H in an anisotropic trap, m = 1: a two-sided bound from Temple's inequality, and the terms that raise the lower bound

An electron moves at distance r from a charge 1 fixed at the origin, and at distance ρ from the z axis. A harmonic trap centred on the origin has frequency 0.2 along z and 0.6 across. E is the lowest level with angular momentum 1 about the z axis. In atomic units
  H = −∇²/2 + V, with V = −1/r + 9ρ²/50 + z²/50.
The task is to bound E from both sides, without a basis set. Proved bounds are rounded outwards at each step, starting from unrounded values. The window and the final percentages come from the printed energies, and a number after “at most” is rounded up.

The configurations are 0 ≤ ρ ≤ r, and V = −1/r + r²/50 + 4ρ²/25. The lowest state is unique and has no nodes beyond those that its symmetry forces, so it is χ times a function of r and ρ, where χ = x + iy. As ∇²χ = 0, ∇²(χf) = χΔf, where Δf = ∇²f + 2∇χ·∇f/χ. Then
  |∇r|² = 1, |∇ρ|² = 1, ∇r·∇ρ = ρ/r, Δr = 4/r, Δρ = 3/ρ.

Let E₁ be the next level among states of this form, or the start of their continuum if there is none. On these states (H − E)(H − E₁) ≥ 0, as no level lies between. For a trial state with mean ⟨H⟩ < E₁ and variance σ² = ⟨H²⟩ − ⟨H⟩², that gives
  ⟨H⟩ − σ²/(E₁ − ⟨H⟩) ≤ E ≤ ⟨H⟩ (Temple's inequality).
E₁ may be replaced by a proved lower bound that is still above ⟨H⟩, but not by a variational estimate, which is too high. So first bound E₁ from below.

Share the kinetic energy between K = −κ∇²/2 − 1/r and L = −η²∇²/2 + 9ρ²/50 + z²/50, with κ + η² = 1.
Take K first. This is hydrogen-like, with levels −1/(2κn²), and among all states with this symmetry there is one with n = 2 below those with n = 3. So its two lowest levels are at least K₀ = −1/(8κ) and K₁ = −1/(18κ).
Now take L. This is an oscillator with frequencies 0.6η across the axis and 0.2η along it. So its two lowest levels are at least L₀ = 1.3η and L₁ = 1.7η.
By Weyl's inequality, E₁ is at least K₁ + L₀ and at least K₀ + L₁. Scan η from 0 to 0.95 in steps of 0.05. Some of the results, including the best, are:
  η | K₁ + L₀ | K₀ + L₁
  0 | −0.056 | −0.125
  0.3 | 0.328 | 0.372
  0.6 | 0.693 | 0.824
  0.9 | 0.877 | 0.872
  0.8 | 0.885 | 1.012
The best is η = 0.8, which proves E₁ ≥ 1.012.

So use E₁ ≥ 1.012. Now take ψ = χP exp(−S). For any function g,
  H(χg exp(−S)) = χ(Wg + ∇S·∇g − Δg/2) exp(−S), with W = V + ΔS/2 − |∇S|²/2.
The variance is the mean square of Hψ/ψ − ⟨H⟩, the deviation of the local energy. Each round shows how much of it lies in a few regions, but chooses its term by scanning a fixed list of 17 terms for P and 3 for S, with S limited to three terms in all. A constant in a denominator is tried at two values, and the better is used. Terms are ranked by the lower bound that they give. The best term, one of the next four, the one with the lowest ⟨H⟩ and a few drawn at random are shortlisted and optimized more thoroughly, and the best of them is kept. A large variational calculation, which is no part of the proof, is done first to set the regions and the constants, to measure gains and to judge when to stop.
The tables below are only computed. Those of the shortlists use unrounded values, and leave out near-ties with the best. For each state that is kept, P is optimized again after S is rounded, and ⟨H⟩ and σ² are enclosed by quadrature with rigorous error bounds.

Start with S = 1.33r and P = 1. The local energy is
  W = 1.66/r − 0.88445 + 0.02r² + 0.16ρ²,
so its mean and variance follow from those of its terms, which are shown rounded:
  term | mean | covariances with the terms so far
  1/r | 0.6650 | 0.1474
  r² | 4.240 | −0.940, 15.58
  ρ² | 3.392 | −0.752, 12.46, 11.51
Then ⟨H⟩ ≈ 0.8470 and σ² ≤ 0.325. Temple's correction is at most 0.325/0.165 ≤ 1.97, which proves −1.13 ≤ E ≤ 0.847.

Round 1. Of four regions, which may overlap, those with the most variance are:
  region | probability | share of σ² | mean deviation there
  r < 1 | 13% | 46% | 0.7
  ρ < 0.8 | 12% | 47% | 0.6
  ρ > 2.5 | 14% | 35% | 0.60
With S = αr, some shortlisted terms for P have these values of ∇S·∇g − Δg/2:
  g = ρ⁶/r⁴: −24ρ⁴/r⁴ + 22ρ⁶/r⁶ + 2αρ⁶/r⁵
  g = rρ⁴: −12rρ² − 6ρ⁴/r + 5αρ⁴
  g = r: α − 2/r
With all the parameters optimized again for each shortlisted term:
  term | its coefficient | ⟨H⟩ | σ² | lower bound
  ρ⁶/r⁴ in P | −0.036 | 0.8029 | 0.201 | −0.160
  ρ² in S | 0.21 | 0.7591 | 0.0201 | 0.680
  rρ⁴ in P | −0.00010 | 0.8335 | 0.284 | −0.76
  r in P | 2.8 | 0.7860 | 0.0873 | 0.400
Keep ρ² in S. Rounded, S = 0.64r + 0.21ρ² and P = 1.
Then ⟨H⟩ ≈ 0.75891 and σ² ≤ 0.0201. Temple's correction is at most 0.0201/0.253 ≤ 0.0795, which proves 0.6794 ≤ E ≤ 0.7590.

Round 2. Of four regions, which may overlap, those with the most variance are:
  region | probability | share of σ² | mean deviation there
  r > 3 | 13% | 56% | 0.23
  ρ < 0.8 | 10% | 17% | 0.14
  ρ > 2.5 | 8% | 21% | 0.11
With S = αr + βρ², some shortlisted terms for P have these values of ∇S·∇g − Δg/2:
  g = ρ²/(1 + r): −4/(1 + r) + 2αρ²/(r(1 + r)) + 4βρ²/(1 + r) + 4ρ²/(r(1 + r)²) − αρ²/(1 + r)² − 2βρ⁴/(r(1 + r)²) − ρ²/(1 + r)³
  g = 1/(3 + r): 2/(r(3 + r)²) − α/(3 + r)² − 2βρ²/(r(3 + r)²) − 1/(3 + r)³
  g = rρ²: −4r − 4ρ²/r + 3αρ² + 4βrρ² + 2βρ⁴/r
With all the parameters optimized again for each shortlisted term:
  term | its coefficient | ⟨H⟩ | σ² | lower bound
  ρ²/(1 + r) in P | 0.35 | 0.746167 | 0.00793 | 0.7163
  1/(3 + r) in P | −2.0 | 0.744666 | 0.00762 | 0.7162
  r² in S | 0.10 | 0.738730 | 4.77×10⁻⁴ | 0.73698
  rρ² in P | −0.0081 | 0.752352 | 0.0132 | 0.7016
Keep r² in S. Rounded, S = 0.44r + 0.15ρ² + 0.105r² and P = 1.
Then ⟨H⟩ ≈ 0.738728 and σ² ≤ 4.79×10⁻⁴. Temple's correction is at most 4.79×10⁻⁴/0.273 ≤ 0.00176, which proves 0.73696 ≤ E ≤ 0.73873.

Round 3. Of four regions, which may overlap, those with the most variance are:
  region | probability | share of σ² | mean deviation there
  r < 1 | 8% | 20% | −0.001
  r > 3 | 6% | 33% | 0.001
  ρ < 0.8 | 9% | 37% | 0.016
With S = αr + βρ² + γr², some shortlisted terms for P have these values of ∇S·∇g − Δg/2:
  g = ρ⁴: −12ρ² + 4αρ⁴/r + 8βρ⁴ + 8γρ⁴
  g = r²: −5 + 2αr + 4βρ² + 4γr²
  g = ρ⁶/r⁴: −24ρ⁴/r⁴ + 22ρ⁶/r⁶ + 2αρ⁶/r⁵ + 12βρ⁶/r⁴ − 8βρ⁸/r⁶ + 4γρ⁶/r⁴
  g = ρ²: −4 + 2αρ²/r + 4βρ² + 4γρ²
With all the parameters optimized again for each shortlisted term:
  term | its coefficient | ⟨H⟩ | σ² | lower bound
  ρ⁴ in P | −0.00080 | 0.7386209 | 2.13×10⁻⁴ | 0.737841
  r² in P | 0.048 | 0.7387691 | 3.67×10⁻⁴ | 0.73743
  ρ²/(3 + r) in P | 0.23 | 0.7385448 | 4.40×10⁻⁵ | 0.738384
  ρ⁶/r⁴ in P | no gain (meaning under about 1% of what is left to gain)
  ρ² in P | 0.064 | 0.7385970 | 1.43×10⁻⁴ | 0.738075
Keep ρ²/(3 + r) in P. Rounded, S = 0.494r + 0.187ρ² + 0.087r² and P = 1 + 0.23ρ²/(3 + r).
Then ⟨H⟩ ≈ 0.7385459 and σ² ≤ 4.52×10⁻⁵. Temple's correction is at most 4.52×10⁻⁵/0.273 ≤ 1.66×10⁻⁴, which proves 0.738379 ≤ E ≤ 0.738546.

Round 4. Of four regions, which may overlap, those with the most variance are:
  region | probability | share of σ² | mean deviation there
  r > 3 | 6% | 42% | within ±0.0005
  ρ < 0.8 | 9% | 16% | −0.0017
  ρ > 2.5 | 7% | 24% | −0.002
With S = αr + βρ² + γr², some shortlisted terms for P have these values of ∇S·∇g − Δg/2:
  g = 1/(1 + r): 2/(r(1 + r)²) − α/(1 + r)² − 2βρ²/(r(1 + r)²) − 2γr/(1 + r)² − 1/(1 + r)³
  g = ρ⁴/r³: −12ρ²/r³ + 12ρ⁴/r⁵ + αρ⁴/r⁴ + 8βρ⁴/r³ − 6βρ⁶/r⁵ + 2γρ⁴/r³
  g = rρ²: −4r − 4ρ²/r + 3αρ² + 4βrρ² + 2βρ⁴/r + 6γrρ²
  g = ρ⁴/r: −12ρ²/r + 5ρ⁴/r³ + 3αρ⁴/r² + 8βρ⁴/r − 2βρ⁶/r³ + 6γρ⁴/r
  g = 1/(10 + r²): 5/(10 + r²)² − 2αr/(10 + r²)² − 4βρ²/(10 + r²)² − 4γr²/(10 + r²)² − 4r²/(10 + r²)³
With all the parameters optimized again for each shortlisted term:
  term | its coefficient | ⟨H⟩ | σ² | lower bound
  1/(1 + r) in P | 0.037 | 0.73854481 | 3.87×10⁻⁵ | 0.738403
  r² in P | 0.019 | 0.73853856 | 2.45×10⁻⁵ | 0.7384491
  ρ⁴/r³ in P | 0.0032 | 0.73854102 | 3.93×10⁻⁵ | 0.738397
  rρ² in P | −0.0043 | 0.73852959 | 1.33×10⁻⁵ | 0.7384809
  ρ⁴/r in P | 0.0067 | 0.73852614 | 8.43×10⁻⁶ | 0.7384953
  1/(10 + r²) in P | −0.87 | 0.73854374 | 3.50×10⁻⁵ | 0.738416
Keep ρ⁴/r in P. Rounded, S = 0.499r + 0.21ρ² + 0.083r² and P = 1 + 0.3ρ²/(3 + r) + 0.00651ρ⁴/r.
Then ⟨H⟩ ≈ 0.73852638 and σ² ≤ 8.70×10⁻⁶. Temple's correction is at most 8.70×10⁻⁶/0.273 ≤ 3.19×10⁻⁵, which proves 0.7384944 ≤ E ≤ 0.7385264.

Round 5. Of four regions, which may overlap, those with the most variance are:
  region | probability | share of σ² | mean deviation there
  r > 3 | 6% | 58% | 0.0010
  ρ < 0.8 | 9% | 15% | 0.0016
  ρ > 2.5 | 7% | 51% | within ±0.00005
With S = αr + βρ² + γr², some shortlisted terms for P have these values of ∇S·∇g − Δg/2:
  g = 1/(3 + r): 2/(r(3 + r)²) − α/(3 + r)² − 2βρ²/(r(3 + r)²) − 2γr/(3 + r)² − 1/(3 + r)³
  g = r: −2/r + α + 2βρ²/r + 2γr
With all the parameters optimized again for each shortlisted term:
  term | its coefficient | ⟨H⟩ | σ² | lower bound
  1/(3 + r) in P | 0.20 | 0.73852596 | 7.18×10⁻⁶ | 0.7384997
  rρ² in P | −0.0052 | 0.73852336 | 1.16×10⁻⁶ | 0.7385191
  r² in P | 0.011 | 0.73852438 | 3.27×10⁻⁶ | 0.7385124
  ρ⁴/r³ in P | −0.0014 | 0.73852599 | 7.78×10⁻⁶ | 0.7384975
  r in P | 0.020 | 0.73852576 | 7.77×10⁻⁶ | 0.7384973
  1/(10 + r²) in P | −0.45 | 0.73852551 | 6.37×10⁻⁶ | 0.7385022
Keep rρ² in P. Rounded, S = 0.5034r + 0.181ρ² + 0.0812r² and P = 1 + 0.217ρ²/(3 + r) + 0.0025ρ⁴/r − 0.0052rρ².
Then ⟨H⟩ ≈ 0.738523378 and σ² ≤ 1.19×10⁻⁶. Temple's correction is at most 1.19×10⁻⁶/0.273 ≤ 4.36×10⁻⁶, which proves 0.73851901 ≤ E ≤ 0.73852338.
Only five rounds were planned, so stop here.

The window is 4.4×10⁻⁶ wide. The large variational calculation gives E ≈ 0.73852284 and E₁ ≤ 1.375 (computed). So 88% of the window lies below E, and a better bound on E₁ could cut Temple's correction by at most 58%.